What the relaxed density matrices get wrong

Example 1: the radical AsBeClH (SMILES [BeH][As]Cl), in 6-31G

The radical AsBeClH (SMILES [BeH][As]Cl). Its nuclei are fixed at these points, in Å:
Be −1.339 −1.765 0
As 0.389 −0.5 0
Cl −0.327 1.557 0
H −1.925 −2.912 0
We keep 15 electrons in 31 localized ROHF/6-31G orbitals of the doublet, and freeze 40 core electrons. Filled in Hartree–Fock: 1 = σ(Be–As), 2 = σ(Be–H), 3 = sp(As), 4 = σ(As–Cl), 5 = s(Cl), 6 = pz(Cl), 7 = p(Cl). Half filled: 8 = pz(As). Empty: 9 = p(Be), 10 = pz(Be), 11 = σ*(Be–As), 12 = σ*(Be–H), 13 = σ*(As–Cl). Outer (empty, and beyond the valence shells): 14–17 = s, px, py, pz on Be; 18–26 = s, px, py, pz, dxy, dyz, dz², dxz, dx²−y² on As; 27–30 = s, px, py, pz on Cl; 31 = s on H.

H is the Hamiltonian in these orbitals, defined by its integrals rounded to doubles, and E₀ is its lowest doublet energy, in this finite basis and not the continuum. Energies are in millihartree, measured from the Hartree–Fock energy, rounded to −2708.52477 hartree. Hartree–Fock means the solution that our iterations reach, which need not be the lowest. Bounds are proved, rounding errors included, and other numbers are only computed. The bounds are rounded outwards, and the windows between them come from the printed numbers. A solve can stop short of its optimum, usually by under 0.1 millihartree, so two solves of the same program can differ slightly.

A lower bound L comes from a semidefinite program that writes H − L as a sum of squares, plus terms that vanish at this electron number and spin. The P, Q and G conditions supply the squares O†O in which O is a sum of terms a_p a_q (P), of terms a†_p a†_q (Q), or of terms a†_p a_q and a constant (G). The T2′ condition supplies (C + u)†(C + u) + (C + v)(C + v)†, whose three-body parts cancel. Here C is a sum of cubic terms a†_p a_q a_r, and u and v are sums of single annihilators. The T1 condition supplies C†C + CC† with C a sum of terms a_p a_q a_r. We take the state with S_z = S, and call cubic terms doublet or quartet as they change S_z by ½ or 3/2. The quartet part of T2′ has no u or v, so it is plain T2. The dual program minimizes the energy over one- and two-electron density matrices that give the vanishing terms a zero mean and no allowed square a negative one. No real state need have these relaxed density matrices. A square's mean is a quadratic form in its coefficients, so each condition says that this form's matrix has no negative eigenvalue. To write it, we normal-order the terms with respect to Hartree–Fock, and count distinct products of spin-orbital operators as orthonormal.

An upper bound comes from a trial state, for which we try two or more choices of orbitals and starting point, suggested by a rough solve with the whole T2′ doublet, and keep the most promising. Apart from the bound, we compute the state's second-order perturbation correction, from a random sample of its terms if there are too many to sum. After the rough solve, each solve starts near the trial state's density matrices or from an earlier solution, so a relaxed value that hardly affects the lower bound can stay too close to the trial state's.

A selected-CI trial state of about 2 million determinants in localized orbitals gives E₀ ≤ −129.2, and second-order perturbation theory would lower its energy by 0.55. In the tables of lower bounds, each row adds its own conditions to P, Q and G. T2′ there means its doublet part. Some rows restrict the index triples pqr of C, but not u and v. Occupied means filled or half filled in Hartree–Fock, and outer orbitals are the empty ones beyond the valence shells. Before the bound comes the lowest eigenvalue of the added matrix at the relaxed density matrices of P, Q and G, in thousandths. A negative eigenvalue is a violation, and any above −0.05 is shown as 0.
conditions | T2′ triples | lowest eigenvalue | E₀ ≥ | window
(a) P, Q and G alone | 0 | – | −170.1 | 40.9
(b) T1 | – | −11.6 | −157.8 | 28.6
(c) T2 quartet | – | −9.9 | −158.4 | 29.2
(d) T2′ with at least two indices occupied | 4928 | −23.9 | −148.9 | 19.7
(e) T2′ in full | 29791 | −38.2 | −131.1 | 1.9

To see how each relaxation gets below the truth, we compare its density matrices with the trial state's, which are themselves only approximate. Write H as its Hartree–Fock energy plus the Fock operator and the repulsion, both normal-ordered with respect to Hartree–Fock. The class (pq|rs) holds the repulsion's terms that move one electron from q to p and another from s to r, and their adjoints, where f is a filled spin orbital and e an empty one. These are their means.
part of H | trial state | (a) | (b) | (c) | (d) | (e)
Fock operator | 169.8 | 265.1 | 243.4 | 249.0 | 235.9 | 179.3
(fe|fe), double excitations | −248.0 | −324.7 | −302.0 | −303.2 | −283.3 | −252.6
(fe|ef), exchange between a hole and a particle | 39.9 | 62.6 | 55.9 | 55.5 | 54.1 | 41.2
(ff|ee), attraction between a hole and a particle | −164.9 | −493.0 | −412.6 | −425.3 | −319.3 | −179.4
(ff|ff), scattering of two holes | 46.2 | 179.0 | 149.5 | 148.9 | 100.0 | 50.3
(ee|ee), scattering of two particles | 42.4 | 172.8 | 138.2 | 144.3 | 98.1 | 46.6
(ff|fe), a hole making a particle–hole pair | −10.0 | −21.2 | −21.6 | −18.5 | −18.2 | −10.9
(ee|fe), a particle making a particle–hole pair | −4.5 | −10.7 | −8.8 | −9.1 | −16.3 | −5.3
total, before rounding | −129.2 | −170.0 | −157.8 | −158.3 | −148.8 | −131.0

The Fock operator charges for moving electrons. These are the changes in occupation from Hartree–Fock, in thousandths, for some of the orbitals.
orbital | trial state | (a) | (b) | (c) | (d) | (e)
1 σ(Be–As) | −36 | −64 | −59 | −57 | −54 | −38
2 σ(Be–H) | −33 | −49 | −44 | −48 | −42 | −34
3 sp(As) | −36 | −78 | −67 | −66 | −65 | −39
4 σ(As–Cl) | −38 | −48 | −46 | −46 | −43 | −39
5 s(Cl) | −13 | −19 | −17 | −18 | −15 | −14
6 pz(Cl) | −23 | −38 | −37 | −38 | −32 | −25
7 p(Cl) | −14 | −33 | −30 | −31 | −27 | −15
8 pz(As) | 1 | 23 | 14 | 15 | −6 | 2
9 p(Be) | 16 | 36 | 33 | 34 | 32 | 18
10 pz(Be) | 16 | 35 | 30 | 31 | 30 | 18
11 σ*(Be–As) | 27 | 40 | 37 | 37 | 39 | 28
12 σ*(Be–H) | 18 | 24 | 23 | 22 | 22 | 18
13 σ*(As–Cl) | 48 | 70 | 71 | 71 | 72 | 50
14 outer s(Be) | 3.3 | 4.8 | 4.8 | 4.7 | 4.7 | 3.5
15 outer px(Be) | 1.5 | 2.5 | 2.5 | 2.4 | 2.5 | 1.7
18 outer s(As) | 5.8 | 10.0 | 9.0 | 8.9 | 8.8 | 6.1
19 outer px(As) | 6.0 | 9.6 | 9.0 | 8.9 | 8.8 | 6.4
22 outer dxy(As) | 0.3 | 0.4 | 0.4 | 0.4 | 0.4 | 0.3
27 outer s(Cl) | 8 | 13 | 11 | 11 | 10 | 8
28 outer px(Cl) | 10 | 13 | 12 | 13 | 12 | 11
31 outer s(H) | 2.3 | 2.8 | 2.8 | 2.8 | 2.9 | 2.4

Next we sort the amplitudes ⟨a†_a↑ a†_b↓ a_j↓ a_i↑⟩ of the double excitations by their size in the trial state. The entries are the sums of their squares, in thousandths.
size (leaving out those under 0.0003) | number | trial state | (a) | (b) | (c) | (d) | (e)
over 0.03 | 9 | 26.8 | 40.0 | 35.2 | 36.1 | 33.5 | 27.4
0.01 to 0.03 | 123 | 31.7 | 65.0 | 51.9 | 53.9 | 45.4 | 33.1
0.003 to 0.01 | 520 | 14.4 | 40.7 | 30.3 | 30.4 | 22.3 | 15.3
0.001 to 0.003 | 1456 | 4.49 | 19.8 | 12.9 | 13.1 | 7.92 | 4.95
0.0003 to 0.001 | 3006 | 1.0 | 8.2 | 4.8 | 4.5 | 2.0 | 1.2

Last, in each class, some of the single means that P, Q and G get most wrong. Each is of a†_p↑ a†_r↓ a_s↓ a_q↑, normal-ordered and in thousandths, and comes after its coefficient (pq|rs) in H.

Double excitations:
p,q,r,s | (pq|rs) | trial state | (a) | (b) | (c) | (d) | (e)
1,13,1,13: σ(Be–As), σ*(As–Cl), σ(Be–As), σ*(As–Cl) | 22 | −17.6 | −37.3 | −26.3 | −30.6 | −28.6 | −18.6
2,10,1,8: σ(Be–H), pz(Be), σ(Be–As), pz(As) | 9 | −14.9 | −35.7 | −28.9 | −25.1 | −20.5 | −15.9
2,10,2,10: σ(Be–H), pz(Be), σ(Be–H), pz(Be) | 30 | −27.9 | −48.0 | −38.7 | −42.2 | −40.1 | −28.7
3,10,3,8: sp(As), pz(Be), sp(As), pz(As) | −23 | 26.9 | 51.6 | 39.0 | 42.1 | 38.8 | 27.7
3,13,3,13: sp(As), σ*(As–Cl), sp(As), σ*(As–Cl) | 50 | −52.8 | −75.7 | −64.0 | −69.6 | −65.0 | −53.9

Exchange between a hole and a particle:
p,q,r,s | (pq|rs) | trial state | (a) | (b) | (c) | (d) | (e)
4,13,8,6: σ(As–Cl), σ*(As–Cl), pz(As), pz(Cl) | 35 | 7.7 | 12.0 | 10.3 | 9.5 | 10.4 | 7.9
8,10,9,3: pz(As), pz(Be), p(Be), sp(As) | 9 | 3.1 | 7.2 | 5.9 | 5.3 | 5.7 | 3.4

Attraction between a hole and a particle:
p,q,r,s | (pq|rs) | trial state | (a) | (b) | (c) | (d) | (e)
8,8,8,8: pz(As), pz(As), pz(As), pz(As) | 362 | −3.6 | −21.5 | −16.1 | −16.1 | −14.3 | −4.5
13,13,3,3: σ*(As–Cl), σ*(As–Cl), sp(As), sp(As) | 342 | −5.3 | −20.2 | −15.7 | −17.9 | −13.0 | −6.3

Scattering of two holes:
p,q,r,s | (pq|rs) | trial state | (a) | (b) | (c) | (d) | (e)
1,1,2,2: σ(Be–As), σ(Be–As), σ(Be–H), σ(Be–H) | 236 | 1.7 | 12.8 | 11.1 | 9.9 | 6.7 | 2.1
3,3,3,3: sp(As), sp(As), sp(As), sp(As) | 482 | 8.9 | 20.6 | 17.1 | 16.5 | 14.2 | 9.2
8,8,2,2: pz(As), pz(As), σ(Be–H), σ(Be–H) | 170 | 0.8 | 15.4 | 11.3 | 11.3 | 10.3 | 1.3

Scattering of two particles:
p,q,r,s | (pq|rs) | trial state | (a) | (b) | (c) | (d) | (e)
10,10,8,8: pz(Be), pz(Be), pz(As), pz(As) | 228 | 2.1 | 13.2 | 10.7 | 8.1 | 6.3 | 2.5
10,10,13,13: pz(Be), pz(Be), σ*(As–Cl), σ*(As–Cl) | 196 | 0.5 | 10.2 | 6.2 | 7.3 | 3.2 | 0.9
13,13,8,8: σ*(As–Cl), σ*(As–Cl), pz(As), pz(As) | 311 | 3.6 | 16.5 | 14.0 | 15.4 | 9.8 | 4.2

A hole making a particle–hole pair:
p,q,r,s | (pq|rs) | trial state | (a) | (b) | (c) | (d) | (e)
3,11,3,1: sp(As), σ*(Be–As), sp(As), σ(Be–As) | −13 | 1.1 | 5.0 | 3.5 | 3.5 | 2.6 | 1.1
3,11,3,3: sp(As), σ*(Be–As), sp(As), sp(As) | 25 | −0.9 | −6.0 | −4.0 | −4.1 | −3.1 | −1.2
8,10,1,3: pz(As), pz(Be), σ(Be–As), sp(As) | −7 | −0.9 | 3.5 | 1.2 | 0.7 | 0.6 | −1.0

A particle making a particle–hole pair:
p,q,r,s | (pq|rs) | trial state | (a) | (b) | (c) | (d) | (e)
1,11,8,10: σ(Be–As), σ*(Be–As), pz(As), pz(Be) | 33 | −0.6 | −4.2 | −3.2 | −3.4 | −1.7 | −0.8
3,11,8,8: sp(As), σ*(Be–As), pz(As), pz(As) | −13 | 0.0 | 3.8 | 1.6 | 2.2 | 1.0 | 0.1
8,10,8,8: pz(As), pz(Be), pz(As), pz(As) | −42 | 1.4 | 6.9 | 5.6 | 4.7 | 2.7 | 1.8
8,9,9,8: pz(As), p(Be), p(Be), pz(As) | 2 | 0.8 | 4.7 | 3.7 | 3.2 | 2.4 | 1.1

With P, Q and G alone, 13 of the 22 errors here that have a nonzero coefficient lower the energy. Over whole classes, that relaxation's errors are 95.3 in the Fock operator, −76.7 in the double excitations, 22.7 in the exchange, −328.1 + 132.8 + 130.4 = −64.9 in the attraction and scattering together, and −11.2 − 6.2 = −17.4 in the last two classes.

Example 2: the chloromethyl radical with the three bonds at C each 24° out of plane, in 6-31G

The definitions and methods carry over from above, with every symbol now referring to this example.

The chloromethyl radical (CH₂Cl, SMILES [CH2]Cl), with the three bonds at C each 24° out of plane. Its nuclei are fixed at these points, in Å:
C 1.049 0.395 0
Cl −0.543 −0.129 0
H3 1.468 −0.085 −0.86
H4 1.468 −0.085 0.86
We keep 13 electrons in 20 localized ROHF/6-31G orbitals of the doublet, and freeze 12 core electrons. Filled in Hartree–Fock: 1 = σ(C–Cl), 2 = σ(C–H3), 3 = σ(C–H4), 4 = s(Cl), 5 = p(Cl), 6 = pz(Cl). Half filled: 7 = sp(C). Empty: 8 = σ*(C–Cl), 9 = σ*(C–H3), 10 = σ*(C–H4). Outer (empty, and beyond the valence shells): 11–14 = s, px, py, pz on C; 15–18 = s, px, py, pz on Cl; 19 = s on H3; 20 = s on H4.

Energies are in millihartree, measured from the Hartree–Fock energy, rounded to −498.38781 hartree.

We take the state with S_z = S, and use the terms of T2′ that change S_z by ½.

A selected-CI trial state of about 1.6 million determinants in localized orbitals gives E₀ ≤ −139.0, and second-order perturbation theory would lower its energy by 0.16.
conditions | T2′ triples | lowest eigenvalue | E₀ ≥ | window
(a) P, Q and G alone | 0 | – | −177.9 | 38.9
(b) T2′ with q or r occupied | 4620 | −19.9 | −143.8 | 4.8
(c) T2′ in full | 8000 | −27.0 | −140.1 | 1.1

part of H | trial state | (a) | (b) | (c)
Fock operator | 175.9 | 242.7 | 191.5 | 180.4
(fe|fe), double excitations | −270.0 | −347.3 | −280.0 | −272.4
(fe|ef), exchange between a hole and a particle | 45.6 | 63.9 | 48.2 | 46.0
(ff|ee), attraction between a hole and a particle | −163.8 | −417.6 | −199.0 | −169.3
(ff|ff), scattering of two holes | 42.1 | 152.5 | 54.8 | 43.5
(ee|ee), scattering of two particles | 41.6 | 144.7 | 53.3 | 43.0
(ff|fe), a hole making a particle–hole pair | −4.1 | −10.1 | −6.1 | −4.3
(ee|fe), a particle making a particle–hole pair | −6.4 | −6.6 | −6.5 | −6.7
total, before rounding | −139.1 | −177.9 | −143.7 | −140.0

These are the changes in occupation from Hartree–Fock, in thousandths, for some of the orbitals.
orbital | trial state | (a) | (b) | (c)
1 σ(C–Cl) | −33 | −38 | −33 | −34
2 σ(C–H3) | −29 | −38 | −30 | −30
4 s(Cl) | −13 | −18 | −13 | −13
5 p(Cl) | −24 | −39 | −29 | −25
6 pz(Cl) | −13 | −27 | −17 | −13
7 sp(C) | 5 | 11 | 2 | 6
8 σ*(C–Cl) | 36 | 45 | 40 | 37
9 σ*(C–H3) | 23 | 31 | 25 | 23
11 outer s(C) | 2.7 | 4.0 | 3.0 | 2.8
12 outer px(C) | 3.3 | 5.3 | 3.7 | 3.4
15 outer s(Cl) | 7 | 13 | 8 | 8
16 outer px(Cl) | 4.9 | 8.3 | 5.6 | 5.1
19 outer s(H3) | 2.7 | 4.0 | 3.0 | 2.7

Next we sort the amplitudes ⟨a†_a↑ a†_b↓ a_j↓ a_i↑⟩ of the double excitations by their size in the trial state.
size (leaving out those under 0.0003) | number | trial state | (a) | (b) | (c)
over 0.03 | 6 | 22.1 | 30.8 | 22.9 | 22.3
0.01 to 0.03 | 78 | 21.5 | 36.0 | 23.0 | 21.9
0.003 to 0.01 | 369 | 11.8 | 37.2 | 13.6 | 12.2
0.001 to 0.003 | 1010 | 3.28 | 15.7 | 4.09 | 3.44
0.0003 to 0.001 | 1845 | 0.66 | 6.8 | 0.91 | 0.72

Last, in each class, some of the single means that P, Q and G get most wrong.

Double excitations:
p,q,r,s | (pq|rs) | trial state | (a) | (b) | (c)
1,8,5,7: σ(C–Cl), σ*(C–Cl), p(Cl), sp(C) | 51 | −43.5 | −58.3 | −45.2 | −44.2
2,10,2,7: σ(C–H3), σ*(C–H4), σ(C–H3), sp(C) | −14 | 7.0 | 22.9 | 7.6 | 7.2
3,8,2,7: σ(C–H4), σ*(C–Cl), σ(C–H3), sp(C) | −11 | 8.2 | 24.8 | 8.6 | 8.6
3,10,3,10: σ(C–H4), σ*(C–H4), σ(C–H4), σ*(C–H4) | 154 | −78.7 | −93.8 | −80.6 | −79.0
5,15,5,15: p(Cl), outer s(Cl), p(Cl), outer s(Cl) | 27 | −15.4 | −33.7 | −16.4 | −15.7
6,15,6,15: pz(Cl), outer s(Cl), pz(Cl), outer s(Cl) | 28 | −16.6 | −34.1 | −17.7 | −16.9
7,9,1,10: sp(C), σ*(C–H3), σ(C–Cl), σ*(C–H4) | −11 | 5.8 | 27.1 | 7.9 | 6.0
7,10,2,8: sp(C), σ*(C–H4), σ(C–H3), σ*(C–Cl) | −13 | 8.8 | 33.7 | 12.5 | 9.2
7,8,3,9: sp(C), σ*(C–Cl), σ(C–H4), σ*(C–H3) | −13 | 8.9 | 33.4 | 12.3 | 9.4

Exchange between a hole and a particle:
p,q,r,s | (pq|rs) | trial state | (a) | (b) | (c)
1,8,7,5: σ(C–Cl), σ*(C–Cl), sp(C), p(Cl) | 51 | 6.9 | 9.4 | 7.1 | 6.8
4,8,7,5: s(Cl), σ*(C–Cl), sp(C), p(Cl) | −12 | −2.8 | −4.9 | −2.9 | −2.8

Attraction between a hole and a particle:
p,q,r,s | (pq|rs) | trial state | (a) | (b) | (c)
7,7,7,7: sp(C), sp(C), sp(C), sp(C) | 581 | −4.1 | −13.5 | −6.2 | −4.5
7,7,8,8: sp(C), sp(C), σ*(C–Cl), σ*(C–Cl) | 452 | −1.6 | −9.0 | −2.7 | −1.8
8,8,2,2: σ*(C–Cl), σ*(C–Cl), σ(C–H3), σ(C–H3) | 421 | −1.6 | −9.6 | −2.7 | −1.6

Scattering of two holes:
p,q,r,s | (pq|rs) | trial state | (a) | (b) | (c)
3,3,2,2: σ(C–H4), σ(C–H4), σ(C–H3), σ(C–H3) | 414 | 1.4 | 7.6 | 2.2 | 1.5
7,7,2,2: sp(C), sp(C), σ(C–H3), σ(C–H3) | 458 | 2.9 | 9.9 | 4.0 | 3.0
7,7,5,5: sp(C), sp(C), p(Cl), p(Cl) | 299 | 1.8 | 10.2 | 3.5 | 2.0
7,7,6,6: sp(C), sp(C), pz(Cl), pz(Cl) | 275 | 0.3 | 6.8 | 2.6 | 0.4

Scattering of two particles:
p,q,r,s | (pq|rs) | trial state | (a) | (b) | (c)
8,8,7,7: σ*(C–Cl), σ*(C–Cl), sp(C), sp(C) | 452 | 4.6 | 11.8 | 5.4 | 4.8
8,8,8,8: σ*(C–Cl), σ*(C–Cl), σ*(C–Cl), σ*(C–Cl) | 533 | 8.6 | 13.3 | 9.6 | 8.8
9,9,8,8: σ*(C–H3), σ*(C–H3), σ*(C–Cl), σ*(C–Cl) | 415 | 1.0 | 7.1 | 1.3 | 1.0
10,10,7,7: σ*(C–H4), σ*(C–H4), sp(C), sp(C) | 448 | 1.8 | 8.3 | 2.2 | 1.8

A hole making a particle–hole pair:
p,q,r,s | (pq|rs) | trial state | (a) | (b) | (c)
1,8,5,5: σ(C–Cl), σ*(C–Cl), p(Cl), p(Cl) | −78 | 3.6 | 5.7 | 4.1 | 3.7
4,17,4,5: s(Cl), outer py(Cl), s(Cl), p(Cl) | −32 | 0.6 | 3.0 | 0.7 | 0.6
7,7,5,7: sp(C), sp(C), p(Cl), sp(C) | 73 | −0.3 | −2.4 | −2.1 | −0.5

A particle making a particle–hole pair:
p,q,r,s | (pq|rs) | trial state | (a) | (b) | (c)
1,8,7,7: σ(C–Cl), σ*(C–Cl), sp(C), sp(C) | 105 | −3.5 | −5.6 | −4.0 | −3.6
5,15,7,15: p(Cl), outer s(Cl), sp(C), outer s(Cl) | −7 | −1.0 | −2.7 | −1.1 | −1.1

With P, Q and G alone, 16 of the 27 errors here that have a nonzero coefficient lower the energy. Over whole classes, that relaxation's errors are 66.8 in the Fock operator, −77.3 in the double excitations, 18.3 in the exchange, −253.8 + 110.4 + 103.1 = −40.3 in the attraction and scattering together, and −6.0 − 0.2 = −6.2 in the last two classes.

Example 3: the radical CH₂ClNP (SMILES [CH2]N=PCl) with its C–H6 bond stretched to 1.75 Å, in 6-31G

The definitions and methods carry over from above, with every symbol now referring to this example.

The radical CH₂ClNP (SMILES [CH2]N=PCl), with its C–H6 bond stretched from 1.08 to 1.75 Å. Its nuclei are fixed at these points, in Å:
C −0.087 0.383 −2.365
N 0.137 0.298 −1.115
P 0.031 −0.83 0.034
Cl −0.046 0.39 1.626
H5 −0.667 −0.334 −2.937
H6 0.547 1.772 −3.218
We keep 23 electrons in 36 localized ROHF/6-31G orbitals of the doublet, and freeze 24 core electrons. Filled in Hartree–Fock: 1 = σ(C–N), 2 = π(C–N), 3 = σ(C–H5), 4 = σ(C–H6), 5 = sp(N), 6 = σ(N–P), 7 = s(P), 8 = σ(P–Cl), 9 = s(Cl), 10 = p(Cl), 11 = p′(Cl). Half filled: 12 = p(P). Empty: 13 = σ*(C–N), 14 = π*(C–N), 15 = σ*(C–H5), 16 = σ*(C–H6), 17 = σ*(N–P), 18 = σ*(P–Cl). Outer (empty, and beyond the valence shells): 19–22 = s, px, py, pz on C; 23–26 = s, px, py, pz on N; 27–30 = s, px, py, pz on P; 31–34 = s, px, py, pz on Cl; 35 = s on H5; 36 = s on H6.

Energies are in millihartree, measured from the Hartree–Fock energy, rounded to −893.40921 hartree.

The T1 condition supplies C†C + CC† with C a sum of terms a_p a_q a_r. We take the state with S_z = S, and call cubic terms doublet or quartet as they change S_z by ½ or 3/2. The quartet part of T2′ has no u or v, so it is plain T2.

A selected-CI trial state of about 1.8 million determinants in localized orbitals gives E₀ ≤ −341.0, and second-order perturbation theory would lower its energy by 10.7. In the tables of lower bounds, each row adds its own conditions to P, Q and G. T2′ there means its doublet part.
conditions | T2′ triples | lowest eigenvalue | E₀ ≥ | window
(a) P, Q and G alone | 0 | – | −484.3 | 143.3
(b) T2 quartet | – | −24.0 | −452.0 | 111.0
(c) T2′ with p occupied | 15552 | −55.8 | −414.9 | 73.9
(d) T2′ in full | 46656 | −65.7 | −359.2 | 18.2

part of H | trial state | (a) | (b) | (c) | (d)
Fock operator | 403.9 | 698.5 | 673.8 | 637.2 | 484.6
(fe|fe), double excitations | −627.3 | −901.7 | −840.9 | −762.7 | −675.6
(fe|ef), exchange between a hole and a particle | 138.3 | 242.6 | 217.2 | 201.0 | 157.3
(ff|ee), attraction between a hole and a particle | −470.2 | −1610.2 | −1435.7 | −970.3 | −582.8
(ff|ff), scattering of two holes | 124.6 | 602.2 | 517.6 | 292.9 | 156.3
(ee|ee), scattering of two particles | 126.6 | 590.3 | 510.6 | 303.3 | 158.4
(ff|fe), a hole making a particle–hole pair | −12.6 | −57.0 | −48.8 | −37.0 | −22.1
(ee|fe), a particle making a particle–hole pair | −24.5 | −49.0 | −45.8 | −79.4 | −35.3
total, before rounding | −341.0 | −484.2 | −451.9 | −414.8 | −359.3
A total can fall slightly below its proved lower bound, as the relaxed density matrices aren't fully converged.

These are the changes in occupation from Hartree–Fock, in thousandths, for some of the orbitals.
orbital | trial state | (a) | (b) | (c) | (d)
1 σ(C–N) | −24 | −34 | −34 | −36 | −28
2 π(C–N) | −87 | −111 | −115 | −119 | −98
3 σ(C–H5) | −28 | −50 | −48 | −46 | −33
4 σ(C–H6) | −115 | −162 | −164 | −163 | −131
5 sp(N) | −43 | −131 | −119 | −106 | −63
6 σ(N–P) | −29 | −55 | −53 | −52 | −37
7 s(P) | −28 | −69 | −66 | −62 | −38
8 σ(P–Cl) | −27 | −45 | −43 | −43 | −33
9 s(Cl) | −11 | −19 | −19 | −19 | −13
10 p(Cl) | −17 | −35 | −35 | −32 | −22
11 p′(Cl) | −12 | −29 | −29 | −27 | −16
12 p(P) | −4 | 5 | 6 | 30 | −1
13 σ*(C–N) | 23 | 37 | 35 | 30 | 26
14 π*(C–N) | 98 | 173 | 169 | 182 | 120
15 σ*(C–H5) | 23 | 40 | 38 | 32 | 27
16 σ*(C–H6) | 120 | 165 | 168 | 173 | 137
17 σ*(N–P) | 33 | 63 | 63 | 53 | 42
18 σ*(P–Cl) | 40 | 79 | 81 | 69 | 51
19 outer s(C) | 3.0 | 6.5 | 6.0 | 4.9 | 3.9
20 outer px(C) | 3.9 | 7.8 | 7.3 | 6.6 | 5.0
23 outer s(N) | 4.1 | 7.9 | 7.3 | 6.0 | 5.0
24 outer px(N) | 8 | 14 | 13 | 12 | 9
27 outer s(P) | 6 | 17 | 15 | 11 | 8
28 outer px(P) | 5 | 12 | 11 | 8 | 6
31 outer s(Cl) | 7 | 14 | 12 | 10 | 8
32 outer px(Cl) | 9 | 14 | 14 | 12 | 11
35 outer s(H5) | 2.5 | 5.0 | 4.9 | 4.2 | 3.2

Next we sort the amplitudes ⟨a†_a↑ a†_b↓ a_j↓ a_i↑⟩ of the double excitations by their size in the trial state.
size (leaving out those under 0.0003) | number | trial state | (a) | (b) | (c) | (d)
over 0.03 | 17 | 91.6 | 125 | 114 | 105 | 94.9
0.01 to 0.03 | 156 | 40.7 | 97.5 | 81.3 | 63.8 | 48.3
0.003 to 0.01 | 982 | 27.2 | 103 | 78.5 | 55.0 | 35.5
0.001 to 0.003 | 3063 | 9.13 | 63.5 | 43.1 | 25.1 | 14.0
0.0003 to 0.001 | 8301 | 2.66 | 34.7 | 21.4 | 10.9 | 4.81

Last, in each class, some of the single means that P, Q and G get most wrong.

Double excitations:
p,q,r,s | (pq|rs) | trial state | (a) | (b) | (c) | (d)
3,15,3,15: σ(C–H5), σ*(C–H5), σ(C–H5), σ*(C–H5) | 153 | −75.3 | −97.8 | −91.0 | −85.0 | −76.7
4,14,3,14: σ(C–H6), π*(C–N), σ(C–H5), π*(C–N) | 14 | −9.4 | −36.9 | −29.6 | −13.1 | −11.0
4,14,5,12: σ(C–H6), π*(C–N), sp(N), p(P) | −1 | 2.6 | 25.7 | 11.4 | 6.5 | 4.4
7,17,7,17: s(P), σ*(N–P), s(P), σ*(N–P) | 52 | −39.0 | −69.9 | −62.5 | −53.4 | −41.5
7,18,7,18: s(P), σ*(P–Cl), s(P), σ*(P–Cl) | 52 | −45.7 | −74.6 | −69.8 | −58.7 | −48.5
12,16,4,14: p(P), σ*(C–H6), σ(C–H6), π*(C–N) | −6 | 21.2 | 49.4 | 37.7 | 32.0 | 26.3
12,14,5,12: p(P), π*(C–N), sp(N), p(P) | 7 | −30.5 | −58.0 | −48.1 | −50.3 | −40.8
12,14,5,18: p(P), π*(C–N), sp(N), σ*(P–Cl) | 5 | −13.8 | −41.6 | −32.8 | −24.5 | −18.4

Exchange between a hole and a particle:
p,q,r,s | (pq|rs) | trial state | (a) | (b) | (c) | (d)
5,18,12,2: sp(N), σ*(P–Cl), p(P), π(C–N) | 8 | 2.2 | 9.2 | 5.7 | 4.9 | 3.3
12,14,16,5: p(P), π*(C–N), σ*(C–H6), sp(N) | −10 | −3.6 | −10.5 | −8.4 | −7.3 | −5.0

Attraction between a hole and a particle:
p,q,r,s | (pq|rs) | trial state | (a) | (b) | (c) | (d)
12,12,12,12: p(P), p(P), p(P), p(P) | 367 | −10.3 | −51.2 | −43.8 | −40.5 | −17.4
14,14,5,5: π*(C–N), π*(C–N), sp(N), sp(N) | 447 | −6.0 | −34.4 | −28.3 | −23.5 | −9.9
16,16,4,4: σ*(C–H6), σ*(C–H6), σ(C–H6), σ(C–H6) | 502 | −49.5 | −73.8 | −77.2 | −73.9 | −55.5

Scattering of two holes:
p,q,r,s | (pq|rs) | trial state | (a) | (b) | (c) | (d)
12,12,2,2: p(P), p(P), π(C–N), π(C–N) | 271 | 10.1 | 29.1 | 25.3 | 21.6 | 13.1
12,12,4,4: p(P), p(P), σ(C–H6), σ(C–H6) | 175 | 4.2 | 32.8 | 31.3 | 20.2 | 7.7

Scattering of two particles:
p,q,r,s | (pq|rs) | trial state | (a) | (b) | (c) | (d)
14,14,12,12: π*(C–N), π*(C–N), p(P), p(P) | 259 | 10.4 | 45.6 | 42.5 | 30.2 | 16.3
14,14,16,16: π*(C–N), π*(C–N), σ*(C–H6), σ*(C–H6) | 369 | 6.6 | 24.8 | 23.9 | 15.7 | 8.6
16,16,12,12: σ*(C–H6), σ*(C–H6), p(P), p(P) | 184 | 3.3 | 29.5 | 33.5 | 23.1 | 7.0

A hole making a particle–hole pair:
p,q,r,s | (pq|rs) | trial state | (a) | (b) | (c) | (d)
12,12,4,12: p(P), p(P), σ(C–H6), p(P) | −11 | 0.9 | 13.1 | 6.8 | 7.4 | 2.8
12,12,5,12: p(P), p(P), sp(N), p(P) | 21 | −4.0 | −22.8 | −17.3 | −15.0 | −7.7

A particle making a particle–hole pair:
p,q,r,s | (pq|rs) | trial state | (a) | (b) | (c) | (d)
4,16,12,16: σ(C–H6), σ*(C–H6), p(P), σ*(C–H6) | 9 | 4.4 | 13.9 | 12.1 | 10.3 | 8.5
12,14,12,12: p(P), π*(C–N), p(P), p(P) | 36 | −4.1 | −20.0 | −16.9 | −23.7 | −8.7

With P, Q and G alone, 14 of the 22 errors here that have a nonzero coefficient lower the energy. Over whole classes, that relaxation's errors are 294.6 in the Fock operator, −274.4 in the double excitations, 104.3 in the exchange, −1140.0 + 477.6 + 463.7 = −198.7 in the attraction and scattering together, and −44.4 − 24.5 = −68.9 in the last two classes.